Ising model on the lattice of A15 chains, with J₁, J₂, W and h

The infinite lattice of A15 chains has sites (0,2,−1), (2,−1,0), (2,1,0), (0,2,1), (−1,0,2), (1,0,2), repeated with periods (4,0,0), (0,4,0) and (0,0,4), with metric R² = x² + y² + z². Each site has a spin σ = ±1, and H = Σ J σᵢσⱼ + Σ W σᵢσⱼσₖ − Σ h σᵢ, counting each pair once, with couplings labelled by symmetry class. W acts on every image of the equilateral triangle (2,1,0), (0,2,1), (1,0,2) (4/3 per site).

class | R² | example | pairs per site
1 | 4 | (2,−1,0) to (2,1,0) | 1
2 | 6 | (2,1,0) to (0,2,1) | 4

Bound the ground-state energy per site, E₀, for (J₁, J₂, W, h) = (3, 1, 2, 12), (3, 2, 1, 5) and (4, −1, −1, 1).

With spatial averages M = ⟨σ⟩, C = ⟨σᵢσⱼ⟩ and T = ⟨σᵢσⱼσₖ⟩, the energy per site is E = J₁C₁ + 4J₂C₂ + (4/3)WT − hM. An inequality that holds in every state of a small cluster can be averaged over all the cluster's symmetry images. That makes it a linear constraint on these moments in any configuration, periodic or not. Below, a, b, c, … are the values on a cluster's sites, in order, and brackets give the classes of their pairs. Each step adds a constraint that the last optimum violates, and minimizes E again. The steps were picked from a wider search, with the final certificate known.

For (3, 1, 2, 12), E = −12M + 3C₁ + 4C₂ + (8/3)T. Term by term, E ≥ −65/3 at the moments (M, C₁, C₂, T) = (1, −1, −1, −1).
On the pair a (2,1,0), b (0,2,1) [in class 2], L₁ = ⟨(1−a)(1−b)⟩ = 1 − 2M + C₂ ≥ 0. It was −2 at the last optimum; now linear programming gives E ≥ −41/3 at (1, −1, 1, −1).
On (2,−1,0), (2,1,0) [in class 1], L₂ = ⟨(1−a)(1−b)⟩ = 1 − 2M + C₁ ≥ 0. It was −2; now E ≥ −29/3 at (0, −1, −1, −1).
On the equilateral triangle a (2,1,0), b (0,2,1), c (1,0,2) [all pairs in class 2], ⟨(a+b+c)²⟩ = 3 + 6C₂ ≥ 1, as the sum is odd, so L₃ = 1 + 3C₂ ≥ 0. It was −2; now E ≥ −9 at (1/3, −1/3, −1/3, −1).
On the tetrahedron a (2,−1,0), b (2,1,0), c (1,0,2), d (3,0,2) [ab, cd in class 1; ac, ad, bc, bd in 2], ⟨(a+b+c+d−1)²⟩ = 5 − 8M + 4C₁ + 8C₂ ≥ 1, so L₄ = 1 − 2M + C₁ + 2C₂ ≥ 0. It was −2/3; now E ≥ −26/3 at (1/2, 0, 0, −1).
On (2,1,0), (0,2,1), (1,0,2), add these lines, whose means follow the arrows:
  −(a + b + c) → −3M
  −(ab + ac + bc) → −3C₂
  3abc → 3T
Over 2³ states the least sum is −3, so L₅ = 1 − M − C₂ + T ≥ 0. It was −1/2; now E ≥ −22/3 at (1/2, 0, 0, −1/2).
The certificate is E + 22/3 = (5/3)L₁ + (1/2)L₂ + (5/2)L₄ + (8/3)L₅, in which no term is negative. From above, a search of periodic cells suggests σ = −1 only at (1,0,−2), (−2,−1,0), (2,5,0), (0,2,1), (3,0,2), (0,−2,3), with periods (4,4,4), (4,−4,4), (−4,4,4) (24-site cell). Per cell 12 of 24 and 48 of 96 pairs are antiparallel, which matches the optimum, so E₀ = −22/3.
Relative to the ordering energy (a uniformly random configuration’s energy minus this one’s), 22/3, the gap went 195%, 86%, 32%, 23%, 18%, 0, and dropping one constraint reopens it to 23% (L₁), 14% (L₂), 23% (L₄) or 18% (L₅). For general couplings the multipliers are (3h − 6J₁ − 4W)/6 on L₁, (2J₁ − 8J₂ − 4W + h)/4 on L₂, (2J₁ + 8J₂ + 4W − h)/4 on L₄ and 4W/3 on L₅. Varying h alone, the proof holds for 10 ≤ h ≤ 22. Below 10 the structure is beaten by σ = −1 only where 2x + y + z ≡ 1, 3 mod 8 (12-site cell), with moments (1/3, 1/3, −1/3, −1). Above 22 it is beaten by σ = +1 everywhere, with moments (1, 1, 1, 1).

For (3, 2, 1, 5), E = −5M + 3C₁ + 8C₂ + (4/3)T. With L₁ to L₅, E ≥ −16/3 at (−1/3, −1, −1/3, −1).
On (2,−1,0), (2,1,0), (1,0,2) [ab in 1; ac, bc in 2], (a+b+c)² ≥ 1 gives L₆ = 1 + C₁ + 2C₂ ≥ 0. It was −2/3; now E ≥ −5 at (0, −1/3, −1/3, −1).
On (2,1,0), (0,2,1), (1,0,2) [all pairs in class 2; abc in T], L₇ = ⟨(1+a)(1+b)(1+c)⟩ = 1 + 3M + 3C₂ + T ≥ 0. It was −1; now E ≥ −14/3 at (1/3, 1/3, −1/3, −1).
The certificate is E + 14/3 = (1/3)L₁ + 3L₄ + (5/9)L₇ + (7/9)(1 + T). Take σ = −1 only where 2x + y + z ≡ 1, 3 mod 8 (12-site cell). Per cell 4 of 12 and 32 of 48 pairs are antiparallel, which matches the optimum, so E₀ = −14/3.
Relative to the ordering energy, 14/3, the gap went 14%, 7.1%, 0, and dropping one constraint reopens it to 43% (L₄) or 7.1% (L₇). Dropping just L₁ costs nothing. As M = 1/3 − (1/3)L₁ + (1/9)L₇ − (1/9)(1 + T), any configuration within ε of E₀ has 1/3 − ε ≤ M ≤ 1/3 + (1/5)ε.

For (4, −1, −1, 1), E = −M + 4C₁ − 4C₂ − (4/3)T. With L₁ to L₇, E ≥ −28/3 at (0, −1, 1, 1).
On the sites of L₆, (a+b−c)² ≥ 1 gives L₈ = 1 + C₁ − 2C₂ ≥ 0. It was −2; now E ≥ −16/3 at (0, −1, 0, 1).
The certificate is E + 16/3 = (1/2)L₂ + 2L₈ + (3/2)(1 + C₁) + (4/3)(1 − T). Take σ = −1 only at (−1,0,−2), (3,0,−2), (0,−2,−1), (2,−1,0), (−2,1,0), (2,3,0), (0,2,1), (1,0,2), (5,0,2), (0,−2,3), (2,1,4), (0,2,5), with periods (4,4,4), (4,−4,4), (−4,4,4) (24-site cell). Per cell 24 of 24 and 48 of 96 pairs are antiparallel, which matches the optimum, so E₀ = −16/3.
Relative to the ordering energy, 16/3, the gap went 75%, 0, and dropping one constraint reopens it to 75% (L₈). Dropping just L₂ costs nothing. The simpler choice of σ = +1 everywhere has moments (1, 1, 1, 1), so the certificate's nonzero term is 1 + C₁ = 2, and it lies (3/2)·2 = 3 above the lower bound.

The searches whose results were kept took 0.7 s.